# A lower bound from local energies: 5 electrons in 5 orbitals of the radical [CH2]C1CN1

The radical C₃H₆N (SMILES [CH2]C1CN1, with its heavy atoms numbered from the left). Bond lengths in Å: C2–N 1.47; C1–H5 1.07. We keep 5 electrons in 5 atom-centred combinations of ROHF/6-31G* orbitals of the doublet, and freeze the other 26. They are 1 = sp(C2→N), 2 = sp(N→C2), 3 = sp(C1→H5), 4 = s(H5), 5 = p(C1). Only the Coulomb integrals (pp|qq) and the larger exchange integrals (pq|pq) are kept, and the mean field of the others is included in h. Off-diagonal elements of h that are smaller than 20 millihartree are dropped.

H = Σ h_pq E_pq + ½ Σ (pq|rs) (E_pq E_rs − δ_qr E_ps), where E_pq = a†_p↑ a_q↑ + a†_p↓ a_q↓. It is defined by these rounded integrals, in units of 5 millihartree, with h_pq = h_qp and (pq|rs) = (qp|rs) = (rs|pq). Any others are zero.
h11 = −346, h22 = −340, h33 = −405, h44 = −318, h55 = −360, h12 = −82, h13 = 14, h15 = −25, h34 = −86
(11|11) = 157, (11|22) = 99, (11|33) = 60, (11|44) = 44, (11|55) = 62, (22|22) = 175, (22|33) = 42, (22|44) = 32, (22|55) = 45, (33|33) = 164, (33|44) = 102, (33|55) = 114, (44|44) = 164, (44|55) = 73, (55|55) = 106
(35|35) = 12

Proved bounds are rounded outwards, and the gaps between them come from the printed numbers. Means, estimates and other approximate numbers below are rounded one at a time, so a list of them can miss its exact total in the last digit, and one that shows as zero may just be small. The bounds and gains that are used to compare choices come from unrounded coefficients, so a proof with rounded ones can differ from them. Choices that are combined are tuned again together, so their gains do not simply add.

The aim is to bound the lowest energy E with three up and two down electrons from below, using only a guess at the sizes of the ground state's amplitudes.

## A trial state

For an upper bound use a Gutzwiller state ψ. Start from the determinant with these molecular orbitals, given as unnormalized combinations of orbitals 1 to 5:
two electrons in each of (15, 20, 0, 1, 5) and (−1, 0, 20, 20, 0)
one up electron in (0, −1, 0, 0, 4)
Expand it in occupations of the original orbitals, and multiply each term by g_p for every doubly occupied p, with g = (1, 0.7, 0.95, 0.75, 0.55).
Let z1 be the number of electrons in orbital 1 minus one, m1 its up electrons minus its down electrons, and so on. Summing exactly over the determinants of ψ gives, after rounding,
⟨z⟩ ≈ (−0.11, 0.11, 0.10, −0.10, 0.00)
⟨z²⟩ ≈ (0.43, 0.42, 0.42, 0.42, 0.03)
The off-diagonal elements of h contribute −336.708 to its energy and the rest of H −1051.929, both rounded up, so E ≤ −1388.63.

## One square for each pair of determinants

Choose any positive number u_I for each determinant I. If H connects I and J by the element t, take the vector v = u_J |I⟩ ± u_I |J⟩, with the sign of t. The nonnegative operator |t| v v†/(u_I u_J) has that same element, and has |t| u_J/u_I and |t| u_I/u_J on its diagonal. Subtracting one of these for every such pair leaves a diagonal operator, with the values
e_I = H_II − Σ_J |H_IJ| u_J/u_I, summed over J ≠ I.
So E is at least the lowest of these local energies, which is Barta's inequality. The off-diagonal elements of H are the h_pq, for an electron that moves between p and q, and the exchange integrals (pq|pq), for two opposite spins that change places or a pair that moves. Measure the local energies from −1108, the lowest H_II, and write a determinant by what each orbital holds.

Taking every u = 1 gives Gershgorin's bound.

The lowest local energies are those of these determinants, and of any with the same sum:
|↓↑↑↓↑⟩: 0 − 2·86 − 2·82 − 2·25 − 2·14 = −414
|↓↑↓↑↑⟩: 12 − 2·86 − 2·82 − 2·25 − 12 = −386
|↑↓↓↑↑⟩: 12 − 2·86 − 2·82 − 2·14 − 12 = −364
So E ≥ −1108 − 414 = −1522. The mean local energy, weighted by u², is about −142.44.
That mean is the energy of u itself when the signs are ignored, so no choice of u can give a bound above it.

## Improving the guess

Raising u for a determinant raises its own local energy and lowers its neighbours'. So u should grow where the local energy is lowest. Take u to be a product of factors g^f, like a Jastrow factor, where each f is a simple function of the occupations. These are the families to try:
- each orbital's charge: z1, z2, z3, z4, z5
- Gutzwiller factors: z1², z2², z3², z4², z5²
- each orbital's spin: m1, m2, m3, m4, m5
- spins across the strong hops: m1 m2, m3 m4
- charges across the strong hops: z1 z2, z3 z4
- both ends of a strong hop charged: z1² z2², z3² z4²
- other pairs of charges: z1 z3, z1 z5, z2 z5, z3 z5, z4 z5
- other coupled spins: m1 m3, m1 m5, m3 m5
A family is promising if it accounts for much of the variation in the local energy. So each round shows the share of its variance, weighted by u², that a least-squares fit gains from the family. But the bound depends only on the lowest local energies, so a family helps only if it tells those determinants from their neighbours. The last column is the lowest local energy with that family added, when all the g are tuned to make it highest (computed, not proved). We take the best by that column, for up to four rounds. After each choice we tune the g with a preference for values near 1, round them, and then adjust them in steps of 0.01 to raise the bound. That preference, as well as the rounding, can leave the bound below the value in the table.

## Round 1

| family | share of the variance | lowest local energy |
| --- | --- | --- |
| each orbital's charge | 5% | −414.0 |
| Gutzwiller factors | 17% | −344.9 |
| each orbital's spin | 1% | −368.3 |
| spins across the strong hops | 29% | −361.9 |
| charges across the strong hops | 41% | −374.1 |
| both ends of a strong hop charged | 2% | −374.1 |
| other pairs of charges | 13% | −372.8 |
| other coupled spins | 1% | −373.3 |

Take Gutzwiller factors. Tuning, rounding and adjusting the g gives
u = 1.09^(z1²) · 0.84^(z2²) · 0.93^(z3²) · 0.92^(z4²) · 0.36^(z5²)

The lowest local energies are those of these determinants, and of any with the same sum, where the ratios are shown rounded:
|↓↑↑↓↑⟩: 0 − 164·0.9156 − 172·0.8556 − 28·1.0137 − 50·0.3924 ≈ −345.33
|↓↑20↑⟩: 42 − 172·1.1688 − 164·0.9156 − 50·0.3924 − 14·1.1720 ≈ −345.22
|0220↑⟩: 71 − 172·1.16877 − 164·1.09218 − 28·0.98649 − 25·0.33028 ≈ −345.02
So E ≥ −1108 − 345.33 = −1453.33. The mean local energy, weighted by u², is about −147.86.

## Round 2

| family | share of the variance | lowest local energy |
| --- | --- | --- |
| each orbital's charge | 4% | −323.2 |
| each orbital's spin | 3% | −333.8 |
| spins across the strong hops | 27% | −324.8 |
| charges across the strong hops | 62% | −323.4 |
| both ends of a strong hop charged | 15% | −318.0 |
| other pairs of charges | 14% | −327.0 |
| other coupled spins | 2% | −332.1 |

Take both ends of a strong hop charged. Tuning, rounding and adjusting the g gives
u = 0.51^(z1²) · 0.39^(z2²) · 0.3^(z3²) · 0.37^(z4²) · 0.64^(z5²) · 4.43^(z1² z2²) · 8.07^(z3² z4²)

The lowest local energies are those of these determinants, and of any with the same sum, where the ratios are shown rounded:
|↓↑↑↓↑⟩: 0 − 172·0.896 − 164·0.881 − 50·0.326 − 28·0.153 ≈ −319.18
|0↑↑↓2⟩: 59 − 172·0.8958 − 50·3.0637 − 82·0.7647 − 14·0.5882 ≈ −319.20
|0220↑⟩: 71 − 172·1.11636 − 164·1.13491 − 25·0.28327 − 28·0.18282 ≈ −319.34
So E ≥ −1108 − 319.34 = −1427.34. The mean local energy, weighted by u², is about −185.20.

## Round 3

| family | share of the variance | lowest local energy |
| --- | --- | --- |
| each orbital's charge | 3% | −298.9 |
| each orbital's spin | 4% | −309.8 |
| spins across the strong hops | 30% | −314.4 |
| charges across the strong hops | 63% | −316.4 |
| other pairs of charges | 16% | −313.6 |
| other coupled spins | 5% | −313.2 |

Take each orbital's charge. Tuning, rounding and adjusting the g gives
u = 0.5^(z1²) · 0.34^(z2²) · 0.33^(z3²) · 0.4^(z4²) · 0.69^(z5²) · 4.62^(z1² z2²) · 6.43^(z3² z4²) · 0.94^(z1) · 1.09^(z2) · 1.05^(z3) · 0.93^(z4)

The lowest local energies are those of these determinants, and of any with the same sum, where the ratios are shown rounded:
|02↑↓↑⟩: 35 − 164·1.098 − 86·0.958 − 86·0.752 − 25·0.281 − 14·0.128 ≈ −300.95
|02↓↑↑⟩: 47 − 164·1.098 − 86·0.958 − 86·0.752 − 12·1.000 − 25·0.281 − 14·0.128 ≈ −300.95
|↑20↑↓⟩: 110 − 86·1.36852 − 14·7.81915 − 82·1.26821 − 25·1.69564 − 25·1.49827 ≈ −301.00
So E ≥ −1108 − 301.01 = −1409.01. The mean local energy, weighted by u², is about −190.88.

## Round 4

| family | share of the variance | lowest local energy |
| --- | --- | --- |
| each orbital's spin | 4% | −289.1 |
| spins across the strong hops | 31% | −294.4 |
| charges across the strong hops | 66% | −296.2 |
| other pairs of charges | 17% | −294.5 |
| other coupled spins | 5% | −293.0 |

Take each orbital's spin. Tuning, rounding and adjusting the g gives
u = 0.57^(z1²) · 0.49^(z2²) · 0.35^(z3²) · 0.31^(z4²) · 0.89^(z5²) · 2.92^(z1² z2²) · 7.89^(z3² z4²) · 0.96^(z1) · 1.12^(z2) · 1.03^(z3) · 0.9^(z4) · 1.02^(z5) · 0.89^(m1) · 0.94^(m2) · 0.81^(m3) · 0.79^(m4) · 1.87^(m5)

The lowest local energies are those of these determinants, and of any with the same sum, where the ratios are shown rounded:
|↓↑↑↓↑⟩: 0 − 86·0.9555 − 82·0.9009 − 86·0.7295 − 82·0.6619 − 25·0.2565 − 25·0.2272 − 14·0.2352 − 14·0.2043 ≈ −291.31
|02↑↓↑⟩: 35 − 82·1.110037 − 86·0.955528 − 82·0.995088 − 86·0.729548 − 25·0.239526 − 14·0.215352 ≈ −291.54
|2002↑⟩: 187 − 82·1.51088 − 86·1.37071 − 86·1.30386 − 82·1.35443 − 25·0.27040 − 14·0.25649 − 14·0.21245 ≈ −291.29
So E ≥ −1108 − 291.54 = −1399.54. The mean local energy, weighted by u², is about −199.31.

## Where the slack is

The bound is about 10.91 below the upper bound. In ψ the squares account for 3.45 of that, and local energies above the lowest for 7.46. A perfect u would make all the local energies equal, and give about −1389.23 (computed, not proved), which is the lowest energy if every off-diagonal element of H is made negative. The rest of the way to E is the price of ignoring the signs, which can't all be favourable around every loop of moves.

## Result

So −1399.54 ≤ E ≤ −1388.63 is proved for this Hamiltonian. The window is 10.91 wide (about 55 millihartree). Diagonalizing in floating point gives E ≈ −1389.19, which isn't part of the proof.